Density-matrix bounds for HPN⁻ as the P–H bond stretches, (8e, 7o)

The model geometry is Cs, with these bond lengths in Å: P–N 1.54; P–H 1.61. Angle: H–P–N 113°. From there P–H is set to r = 1.4, 1.61, 1.9, 2.3, 2.7, 3.2 and 4 Å, the pieces moving rigidly. At each point H is the Coulomb Hamiltonian of 8 electrons in the 7 natural orbitals of a ¹A′ CASSCF/def2-SVP solution, with 8 inner orbitals (7 a′, 1 a″) kept full. This finite model is defined by its integrals in double precision, and its lower bounds say nothing about the continuum.

Orbitals at 1.61 Å (Cs labels; main atomic weights):
1 (a′): mainly s; N 2s 73%, N 2p 12%
2 (a′): σ(P–N); N 2p 62%, P 3p 32%
3 (a′): in-plane π(P–N); N 2p 80%
4 (a″): π(P–N); P 3p 54%, N 2p 45%
5 (a″): π*(P–N); N 2p 54%, P 3p 45%
6 (a′): σ*(P–H); P 3p 32%, N 2p 18%, H 1s 17%, non-valence 29%
7 (a′): σ*(P–N); P 3p 42%, N 2p 24%, non-valence 10%

E(r) is H's lowest singlet eigenvalue, in millihartree (mEh) from −395.515 hartree. The correlation energy will mean its depth below the restricted Hartree–Fock solution of H that is reached from Φ, the closed-shell determinant of these orbitals with most weight in that state. How do the lower bounds hold up along this path, and do MP2 or coupled cluster fall below them?

Energy bounds are rounded outwards (lower ones down, upper ones up), and MP2, CCSD and CCSD(T) energies towards E. The bounds' gaps, and the percentages that follow, come from the printed numbers.

⟨H⟩ is linear in the one- and two-electron density matrices (the moments), so its minimum under conditions that every state obeys is a lower bound, here certified in interval arithmetic. The minimizing moments are called the optimum. With annihilators a, occupations n = a†a and their total N, ⟨B†B⟩ ≥ 0 for any linear combination B of monomials aa (D), a†a† (Q) or a†a (G). For aaa (T1) or a†aa (T2), the three-electron terms cancel in ⟨B†B + BB†⟩ ≥ 0. The moments are spin-invariant, and obey the sum rules ⟨X(N − 8)⟩ = ⟨XS_z⟩ = 0 for X = 1 or a†a.

Full CI gives the trial state Ψ (¹A′), which is numerically exact, so the gaps below are the lower bounds' own slack.
r | natural occupations | weight of Φ | correlation energy | E ≤
1.4 Å | 1.99 1.97 1.97 1.93 0.08 0.03 0.03 | 0.93 | 105 | −104.452
1.61 Å | 1.99 1.97 1.96 1.92 0.08 0.04 0.03 | 0.93 | 110 | −112.692
1.9 Å | 1.99 1.97 1.95 1.92 0.09 0.05 0.03 | 0.92 | 119 | −107.667
2.3 Å | 1.99 1.97 1.93 1.92 0.09 0.07 0.03 | 0.91 | 128 | −97.184
2.7 Å | 1.99 1.97 1.93 1.91 0.09 0.08 0.03 | 0.91 | 134 | −87.674
3.2 Å | 1.99 1.97 1.92 1.91 0.09 0.09 0.03 | 0.90 | 139 | −77.485
4 Å | 1.99 1.97 1.91 1.91 0.10 0.09 0.03 | 0.90 | 143 | −65.352

Lower bounds, with each gap as a share of the correlation energy:
r | DQ | DQG | DQG+T1 | DQG+T1+T2
1.4 Å | −631 (501%) | −110.89 (6.1%) | −108.11 (3.5%) | −104.906 (0.43%)
1.61 Å | −675 (511%) | −119.31 (6.0%) | −116.61 (3.6%) | −113.242 (0.50%)
1.9 Å | −715 (510%) | −114.42 (5.7%) | −111.99 (3.6%) | −108.395 (0.61%)
2.3 Å | −744 (505%) | −104.06 (5.4%) | −101.92 (3.7%) | −98.133 (0.74%)
2.7 Å | −756 (499%) | −94.87 (5.4%) | −92.73 (3.8%) | −88.761 (0.81%)
3.2 Å | −761 (492%) | −85.17 (5.5%) | −82.87 (3.9%) | −78.672 (0.85%)
4 Å | −764 (489%) | −73.40 (5.6%) | −71.01 (4.0%) | −66.622 (0.89%)
mean seconds | 0.2 | 0.3 | 0.6 | 3.4

Next is the DQG optimum, uncertified. An eigenvalue is the least value of a condition's mean square over B with coefficients of norm 1 (– if above −10⁻⁵).
r | DQG gap | largest difference from Ψ's occupations | T1 eigenvalue | T2 eigenvalue | gap closed by T1
1.4 Å | 6.438 | 0.014 | −0.0054 | −0.0083 | 43%
1.61 Å | 6.618 | 0.015 | −0.0055 | −0.0083 | 41%
1.9 Å | 6.753 | 0.016 | −0.0051 | −0.0079 | 36%
2.3 Å | 6.876 | 0.014 | −0.0046 | −0.0077 | 31%
2.7 Å | 7.196 | 0.012 | −0.0049 | −0.0088 | 30%
3.2 Å | 7.685 | 0.013 | −0.0056 | −0.0096 | 30%
4 Å | 8.048 | 0.014 | −0.0057 | −0.0097 | 30%

At 1.61 Å, Ψ has the leading weights |2222000⟩ 0.928, |2220200⟩ 0.024, |2211110⟩ 0.013 (digits are occupations of that point's natural orbitals, in order). The DQG optimum violates T1, for example on orbitals 2 [σ(P–N)], 3 [in-plane π(P–N)] and 7 [σ*(P–N)]. For B = a₇↑a₃↑a₂↑ (braces are anticommutators), {B†, B} = n₂↑n₃↑n₇↑ + (1−n₂↑)(1−n₃↑)(1−n₇↑) = 1 − n₂↑ − n₃↑ − n₇↑ + n₂↑n₃↑ + n₂↑n₇↑ + n₃↑n₇↑ has the mean 0.0007 in Ψ, but −0.0013 in that optimum. Alone, this inequality gives E ≥ −119.21, closing 1.5% of the gap.

That optimum also violates T2, for example on orbitals 3 [in-plane π(P–N)], 5 [π*(P–N)] and 6 [σ*(P–H)]. For B = a†₅↓a₆↑a₃↑, {B†, B} = n₃↑(1−n₅↓)n₆↑ + (1−n₃↑)n₅↓(1−n₆↑) = n₅↓ − n₃↑n₅↓ + n₃↑n₆↑ − n₅↓n₆↑ has the mean 0.0016 in Ψ, but −0.0012 in that optimum. Alone, this inequality gains next to nothing.

At 4 Å, where the DQG gap is largest in mEh, Ψ has the leading weights |2222000⟩ 0.897, |2211110⟩ 0.024, |2220200⟩ 0.023. The DQG optimum violates T1, for example on orbitals 1 [mixed], 3 [in-plane π(P–N)], 4 [π(P–N)], 5 [π*(P–N)] and 6 [in-plane π*(P–N)]. Take B₁ = a₄↑a₃↑a₁↑ and B₂ = a₆↑a₅↑a₁↑.
rounded mean of | Ψ | DQG
{B₁†, B₁} = n₁↑n₃↑n₄↑ + (1−n₁↑)(1−n₃↑)(1−n₄↑) = 1 − n₁↑ − n₃↑ − n₄↑ + n₁↑n₃↑ + n₁↑n₄↑ + n₃↑n₄↑ | 0.9120 | 0.9026
{B₂†, B₂} = n₁↑n₅↑n₆↑ + (1−n₁↑)(1−n₅↑)(1−n₆↑) | 0.0062 | −0.0001
{B₁†, B₂} = [n₁↑ + (1−n₁↑)]a†₃↑a†₄↑a₆↑a₅↑ = a†₃↑a†₄↑a₆↑a₅↑ | −0.0515 | −0.0510
The last column's −0.0001 for B₂ is already impossible, and the cross term makes it worse. For B = B₁ + 11B₂, ⟨B†B + BB†⟩ = 0.9026 − 121×0.0001 − 22×0.0510 = −0.2315, against 0.5292 in Ψ. Alone, this 2×2 block gives E ≥ −73.28, closing 1.5% of the gap.

That optimum also violates T2, for example on orbitals 1 [mixed], 3 [in-plane π(P–N)] and 5 [π*(P–N)]. Take B₁ = a†₃↓a₅↓a₁↑ and B₂ = a†₃↑a₅↑a₁↑.
rounded mean of | Ψ | DQG
{B₁†, B₁} = n₁↑(1−n₃↓)n₅↓ + (1−n₁↑)n₃↓(1−n₅↓) = n₃↓ − n₁↑n₃↓ + n₁↑n₅↓ − n₃↓n₅↓ | 0.0105 | 0.0043
{B₂†, B₂} = n₁↑(1−n₃↑)n₅↑ + (1−n₁↑)n₃↑(1−n₅↑) | 0.0105 | 0.0040
{B₁†, B₂} = −[n₁↑ + (1−n₁↑)]a†₃↑a†₅↓a₅↑a₃↓ = −a†₃↑a†₅↓a₅↑a₃↓ | −0.0041 | −0.0067
In the last column the cross term's size exceeds the Cauchy–Schwarz limit √(0.0043×0.0040) = 0.0041. For B = B₁ + B₂, ⟨B†B + BB†⟩ = 0.0043 + 0.0040 − 2×0.0067 = −0.0051, against 0.0128 in Ψ. Alone, this 2×2 block gives E ≥ −73.35, closing 0.6% of the gap.

MP2, CCSD (iterated from the CISD amplitudes) and CCSD(T) are floating-point values for the same H, on the restricted Hartree–Fock solution that Φ relaxes to. A value below a lower bound is marked with the first rung that shows it. Unmarked values lie above E.
r | HOMO–LUMO gap (hartree) | MP2 | CCSD | CCSD(T)
1.4 Å | 0.57 | −97.8 | −102.51 | −103.52
1.61 Å | 0.58 | −107.0 | −110.70 | −111.60
1.9 Å | 0.58 | −103.9 | −105.4 | −106.27
2.3 Å | 0.59 | −96.51 | −94.7 | −95.33
2.7 Å | 0.59 | −89.58 < DQG+T1+T2 | −85.1 | −85.5
3.2 Å | 0.59 | −81.3 < DQG+T1+T2 | −74.8 | −75.0
4 Å | 0.59 | −70.5 < DQG+T1+T2 | −62.5 | −62.6
MP2 is below this H's exact energy at 2.7 Å, 3.2 Å and 4 Å, at 4 Å by at least −66.622 − (−70.5) = 3.878 mEh (2.7% of the correlation energy).

One point's lower bound and another's upper bound enclose E(4 Å) − E(1.61 Å), which the trial energies put at 47.34.
conditions | at least | at most | width over that
DQG | −73.40 − (−112.692) = 39.292 | −65.352 − (−119.31) = 53.958 | 31%
DQG+T1 | −71.01 − (−112.692) = 41.682 | −65.352 − (−116.61) = 51.258 | 20%
DQG+T1+T2 | −66.622 − (−112.692) = 46.07 | −65.352 − (−113.242) = 47.89 | 3.8%
DQG+T1 proves that 1.61 Å is the lowest of these points in this orbital space, whereas DQG cannot rule out 1.9 Å.